Free energy of the hard-core lattice gas on the bow-tie lattice

The infinite bow-tie lattice has sites A and B in each cell (x,y). The bonds are A–A(1,0), A–B, A–B(−1,0), A–B(0,−1), A–B(−1,−1) and their translates, where a bare letter means cell 0. Each site holds n = 0 or 1 particles. The Boltzmann weight has a factor (1 − nᵢnⱼ) for each bond and 3^nᵢ for each site. Z sums these weights on a box of N sites with free boundaries. Bound p = lim (ln Z)/N, which is −βf per site.

Bounds are rounded outwards (lower ones down, upper ones up). Gaps and percentages come from the printed numbers, unless stated otherwise.

Give the states 0, 1 independent probabilities (1, 0) on A; (1/4, 3/4) on B, which breaks no exclusion. By Gibbs–Bogoliubov, p is at least any state's entropy plus its mean log weight, here 0.2812 + (3/8) ln 3, so p ≥ 0.6931.

Order the sites by y, then x, then letter, and write the weight as a product of one factor W per site, which depends on that site and on a few earlier ones, its shield. Summing over the last site turns its W into a number R(shield), and so on backwards, so each site multiplies Z by between min R and max R. Moving a positive factor from some sites in one W to their translates in another leaves p unchanged, and can make R more even. Each site is numbered 0, and its shield 1, 2, … is the first k of its list, but always includes those before the semicolon, with which it interacts.
A: B(−1,0), A(−1,0), B(0,−1), B(−1,−1); B(1,−1), B(2,−1), B(3,−1), B(−2,0), B(4,−1), B(−3,0), B(5,−1)
B: A; B(−1,0), B(1,−1), B(0,−1), B(2,−1), B(−2,0), B(3,−1), B(−3,0), B(4,−1), B(−4,0), B(5,−1)
States that break an exclusion within the shield cannot occur, and are left out.

With nothing moved, only the sites that interact with site 0 matter.
A: With the exclusion already obeyed on 1–2 and 2–4, W = (1 − n₀n₁)(1 − n₀n₂)(1 − n₀n₃)(1 − n₀n₄) · 3^n₀, so R(0000) = 1 + 3 = 4, and otherwise R = 1.
B: W = (1 − n₀n₁) · 3^n₀, so R(0) = 1 + 3 = 4, R(1) = 1.
Hence 1 × 1 ≤ e^(2p) ≤ 4 × 4, and 0.000 ≤ p ≤ 1.387.

At k = 1, move factors from 2 of A to 0 of A and 1 of B to 0 of A.
A: With the exclusion already obeyed on 1–2 and 2–4, W = (1 − n₀n₁)(1 − n₀n₂)(1 − n₀n₃)(1 − n₀n₄) · 3^n₀ · (2/3)^(n₀ − n₂) · (1/4)^n₀, so R(0000) = R(0100) = R(0110) = 1 + 1/2 = 3/2, and otherwise R = 1.
B: W = (1 − n₀n₁) · 3^n₀ · 4^n₁, and R = 1 + 3 = 4 always.
Hence 1 × 4 ≤ e^(2p) ≤ 3/2 × 4, and 0.693 ≤ p ≤ 0.896.

Next, arbitrary moved factors are optimized for each side separately, the lower one by a local search. The upper bound is then the Markov entropy decomposition, which replaces the entropy per site by that of a site given its shield. Gaps are relative to Δ ≈ 0.701, the midpoint of the best bounds.
k | shield states | p ≥ | p ≤ | gap/Δ | time
1 | 12 | 0.693 | 0.768 | 11% | 0.1 s
2 | 13 | 0.693 | 0.758 | 9.3% | 0.1 s
3 | 16 | 0.693 | 0.726 | 4.7% | 0.1 s
4 | 20 | 0.6993 | 0.7024 | 0.44% | 0.2 s
5 | 40 | 0.6995 | 0.7015 | 0.29% | 0.2 s
7 | 160 | 0.70045 | 0.70083 | 0.054% | 0.3 s
9 | 608 | 0.700655 | 0.700685 | 0.0043% | 1 s
11 | 2,432 | 0.7006663 | 0.7006687 | 0.00034% | 18 s

Adding B(0,−1) for B at k = 4 divides the gap by 11, while adding B(−1,0) for B at k = 2 removes 13% of it. The table's lower bounds first beat the product state's at k = 4. The Bethe approximation, 0.700655, lies 0.0016% of Δ below the best lower bound. At k = 7, the upper bound is 1.387 with nothing moved, 0.7680 with one-site factors, 0.7181 with pairs, 0.70160 with triples, 0.70084 with four-site factors and 0.70083 with all. Leaving one site that doesn't interact with site 0 out of a k = 7 shield raises the unrounded upper bound by these shares of Δ: for A, B(1,−1) 0.11%, B(2,−1) 0.0025%, B(3,−1) 0.0012%; for B, B(−1,0) 1.4%, B(1,−1) 2.5%, B(0,−1) 2.9%, B(2,−1) 0.14%, B(−2,0) 0.087%, B(3,−1) 0.0020%.

The local distribution that attains the k = 11 upper bound has, uncertified, ⟨nᵢ⟩ = 0.359, against 0.375 in the product state. With the weight 3^(nᵢ) changed to w^(nᵢ), w = 200/67 gives p ≤ 0.6988789 and w = 603/200 gives p ≤ 0.7024614. As p is convex in ln w, with slope ⟨nᵢ⟩, chords to p ≥ 0.7006663 prove 0.3583 ≤ ⟨nᵢ⟩ ≤ 0.3600, averaged over sites. For the entropy s = p − ⟨nᵢ⟩ ln(3) that means 0.3051 ≤ s ≤ 0.3071, out of ln 2 = 0.693.